Coupled CH₃ tops in 1-fluoro-2-methylpropene

In 1-fluoro-2-methylpropene (SMILES CC(C)=CF), top 1 is a CH₃ on C and top 2 a CH₃ on C, with top 2 nearer to the F atom. Let φᵢ be top i's angle from the potential's minimum, right-handed about the bond that points out to it. With pᵢ = −i∂/∂φᵢ, yᵢ = 1 − cos 3φᵢ and sᵢ = sin 3φᵢ, the model on the torus is, in cm⁻¹,

H = 5.54p₁² + 5.4p₂² − 0.13p₁p₂ + 470y₁ + 233y₂ + 34y₁y₂ − 35s₁s₂.

The potential was fitted to MP2/def2-TZVP energies of relaxed structures (rms error 1 cm⁻¹), and the kinetic terms come from the moments of inertia; the rounded numbers define H. Each pᵢ is conserved modulo 3. Let E(σ₁,σ₂) be the lowest level with pᵢ ≡ σᵢ, and bound E(0,0), E(1,0), E(0,1), E(1,1) and E(1,−1) well enough to order them. All claims are about this model, not about experiment.

Bounds, including derived ones and the separated tops' levels, are rounded outwards (lower ones down, upper ones up), unless marked ≈. The percentage comes from the printed numbers.

First separate the tops, using −0.13p₁p₂ ≥ −0.065(p₁² + p₂²), 34y₁y₂ ≥ 0 and −35s₁s₂ ≥ −17.5(s₁² + s₂²). Then H ≥ h₁ + h₂, with h₁ = 5.475p₁² + 470y₁ − 17.5s₁² and h₂ = 5.335p₂² + 233y₂ − 17.5s₂². Plane waves with a bounded tail give their two lowest levels from below: h₁ has 101.033 and 297.629 for σ = 0, and 101.033 and 297.625 for σ = ±1; h₂ has 67.188 and 197.298 for σ = 0, and 67.193 and 197.119 for σ = ±1. The sum of the two tops' lowest levels bounds a sector's lowest level. The smaller sum with one top excited, β, bounds its next level.

sector | separable bound | β
(0,0) | 168.221 | 298.331
(1,0) | 168.221 | 298.331
(0,1) | 168.226 | 298.152
(1,1) | 168.226 | 298.152
(1,−1) | 168.226 | 298.152

Against the upper bound E(0,0) ≤ 177.596409 found below, this is 9.38 too low (5.3% of E(0,0), in 400 ms), whereas the product state closest to the last Ritz vector below gives E(0,0) ≤ 177.73, 0.13 higher. Switching on one coupling at a time (uncertified), −0.13p₁p₂ moves the level by −0.0029 and leaves a slack of 1.0; 34y₁y₂ moves the level by 0.63 and leaves a slack of 0.63; −35s₁s₂ moves the level by −0.17 and leaves a slack of 7.7.

In waves with pᵢ = σᵢ + 3kᵢ, the diagonal is the kinetic energy plus 737, and the elements for a step in (p₁, p₂) are −252 for ±(3, 0), −133.5 for ±(0, 3), 17.25 for ±(3, 3) and −0.25 for ±(3, −3). Keep |kᵢ| ≤ M. The Ritz vector's mean and variance, evaluated exactly, go into Temple's inequality with β. In the table it first beats the separable bound at M = 3, where it is 178.123 − 552.31/(298.331 − 178.123) ≈ 173.53 for E(0,0). Differences between sectors are taken before the levels' bounds are rounded.

M | E(0,0) | E(1,0) − E(0,0) | E(0,1) − E(0,0) | E(1,1) − E(1,−1) | time
1 | [−516, 256] | [−855, 775] | [−838, 774] | [−944, 947] | 10 ms
2 | [135, 187] | [−55, 53] | [−53, 52] | [−59, 59] | 20 ms
3 | [173.5, 178.2] | [−6, 5] | [−4.8, 4.7] | [−7, 7] | 30 ms
4 | [177.40, 177.62] | [−0.33, 0.23] | [−0.21, 0.22] | [−0.35, 0.35] | 50 ms
5 | [177.5919, 177.5967] | [−0.010, 0.006] | [−0.0003, 0.0093] | [−0.010, 0.010] | 80 ms
6 | [177.596351, 177.596411] | [−0.00009, 0.00012] | [0.00446, 0.00459] | [−0.00015, 0.00015] | 100 ms
7 | [177.596407, 177.596409] | [5.29×10⁻⁵, 5.46×10⁻⁵] | [0.0045251, 0.0045261] | [−1.3×10⁻⁶, 1.3×10⁻⁶] | 200 ms
8 | [177.596408, 177.596409] | [5.4130×10⁻⁵, 5.4139×10⁻⁵] | [0.0045256, 0.0045257] | [−8×10⁻⁹, 6×10⁻⁹] | 300 ms
9 | [177.596408, 177.596409] | [5.4136×10⁻⁵, 5.4137×10⁻⁵] | [0.0045256, 0.0045257] | [−8.95×10⁻¹⁰, −8.52×10⁻¹⁰] | 300 ms
10 | [177.596408, 177.596409] | [5.4136×10⁻⁵, 5.4137×10⁻⁵] | [0.0045256, 0.0045257] | [−8.7389×10⁻¹⁰, −8.7378×10⁻¹⁰] | 300 ms

The sign of E(1,0) − E(0,0) is fixed at M = 7, the sign of E(0,1) − E(0,0) is fixed at M = 6 and the sign of E(1,1) − E(1,−1) is fixed at M = 9. The last row's bounds also put E(0,1) − E(1,0) in [0.0044714, 0.0044715] and E(1,1) − E(0,1) in [5.4138×10⁻⁵, 5.4139×10⁻⁵], so the order in 1-fluoro-2-methylpropene is E(0,0) < E(1,0) < E(0,1) < E(1,1) < E(1,−1). The splitting E(1,0) − E(0,0) is 1.6229 to 1.6230 MHz. For independent tops the splittings would add; here the mean of E(1,±1) departs from that by an amount in [2.41×10⁻⁹, 2.42×10⁻⁹]. Alone, and uncertified, −0.13p₁p₂ would make E(1,1) − E(1,−1) equal to −9.1×10⁻¹⁰, and −35s₁s₂ to 7.1×10⁻¹².

Gaps and ratios use the printed bounds unless stated. Intermediate decimals and uncertified values are each rounded from full precision. The conclusions use the row M = 10.